Magnetization steps of spins 3/2 on a closed ladder of 3 rungs with crossed diagonals

All 6 sites have spin s = 3/2. H = Σ J Sᵢ·Sⱼ over 15 bonds:
J = 2 on 1–4, 2–5, 3–6
J = 1 on 1–2, 1–3, 1–5, 1–6, 2–3, 2–4, 2–6, 3–4, 3–5, 4–5, 4–6, 5–6
Bound the lowest energy E(S) of each total spin. With M the total Sᶻ, which M are provably the ground state's in H − hM?

Bounds on E(S) are rounded outwards (lower ones down, upper ones up). Gaps, steps and percentages come from the printed numbers.

The polarized state has E(9) = 12×2.25 + 3×4.5 = 40.5. A magnon Σ uᵢS⁻ᵢ lowers this by ε if εuᵢ = Σⱼ J sⱼ(uᵢ − uⱼ). Here Σⱼ J sⱼ is 9 on every site, which leads to ε(ε − 9)²(ε − 12)³ = 0. The largest ε is 12 (3-fold). With each spin split into 2s spins 1/2, magnons are bosons whose hard cores and SᶻSᶻ repulsion (J > 0) only raise the energy, so E(9 − k) ≥ 40.5 − 12k, and ε is the saturation field. A mode with this ε has u = 1 on {1} and −1 on {4}, and 0 elsewhere.

For S = 3, split H − 4M into solvable pieces, whose minima add up to a lower bound. S(A) sums the spins on the sites A. M′ is a piece's own M:
  0.5 S(1,2,4,5)² − 2M′ is least at spin 1: 0.5×2 − 2×1 = −1; likewise S(1,3,4,6)² and S(2,3,5,6)²
Bonds in several pieces get their full J: 2×1 = 2 on 1–4 (and bonds equivalent by symmetry). The pieces' fields total 2×2 = 4 on every site. Subtract the squares' s(s+1) terms, 22.5. The sum is −3×1 − 22.5 = −25.5, so at M = S, E(S) ≥ −25.5 + 4S.

A moment bound minimizes ⟨H⟩ requiring only ⟨O†O⟩ ≥ 0 for spin polynomials O of a given degree (at degree 3, scalars and vectors on connected sites), and that S² acts as S(S+1) in the moments used. From degree 2 it also uses two facts about a sector's lowest state: ⟨[H, Sᵢ·Sⱼ×Sₖ]⟩ = 0, and ⟨[O, [H, O]]⟩ ≥ 0 for O = Σ c Sᵢ·Sⱼ. At S = 3 the sizes are 2 (<0.1 s), 11 (<0.1 s) and 43 (0.3 s) moments. Certified bounds on E(S), with the pieces retuned for each S:
S | multiplets | magnons ≥ | pieces ≥ | degree 1 ≥ | degree 2 ≥ | degree 3 ≥ | trial ≤
8 | 5 | 28.500 | 28.500 | 25.499 | 28.166 | 28.499 | 28.500
7 | 15 | 16.500 | 17.500 | 14.833 | 17.166 | 17.425 | 17.501
6 | 35 | 4.500 | 7.500 | 5.499 | 7.499 | 7.499 | 7.501
5 | 64 | −7.500 | −0.500 | −2.501 | −0.834 | −0.834 | −0.499
4 | 96 | −19.500 | −7.500 | −9.167 | −7.834 | −7.834 | −7.499
3 | 120 | −31.500 | −13.500 | −14.501 | −13.501 | −13.501 | −13.499
2 | 120 | −43.500 | −17.500 | −18.501 | −17.834 | −17.827 | −17.499
1 | 90 | −55.500 | −20.500 | −21.167 | −20.833 | −20.777 | −20.499
0 | 34 | −67.500 | −22.500 | −22.501 | −22.501 | −22.501 | −22.499

Relative to the spectrum's width, about 40.5 + 22.499 = 62.999, the worst gaps to the trial energies are 71% for magnons (at S = 0), mere rounding for pieces, 4.8% for degree 1 (at S = 8), 0.53% for degree 2 (at S = 2) and 0.53% for degree 3 (at S = 4).

M = S is lowest wherever its trial energy − hS is below the lower bound − hS′ of every other spin S′. That proves these steps below saturation:
  M = 0 between h = 0 and −20.5 + 22.499 = 1.999
  M = 1 between h = −20.499 + 22.5 = 2.001 and −17.5 + 20.499 = 2.999
  M = 2 between h = −17.499 + 20.5 = 3.001 and −13.5 + 17.499 = 3.999
  M = 3 between h = −13.499 + 17.5 = 4.001 and −7.5 + 13.499 = 5.999
  M = 4 between h = −7.499 + 13.5 = 6.001 and −0.5 + 7.499 = 6.999
  M = 5 between h = −0.499 + 7.5 = 7.001 and 7.5 + 0.499 = 7.999
  M = 6 between h = 7.501 + 0.5 = 8.001 and 17.5 − 7.501 = 9.999
  M = 7 between h = 17.501 − 7.5 = 10.001 and 28.5 − 17.501 = 10.999
  M = 8 between h = 28.5 − 17.5 = 11 and 40.5 − 28.5 = 12
The widest of these, at M = 0, spans 17% of the saturation field.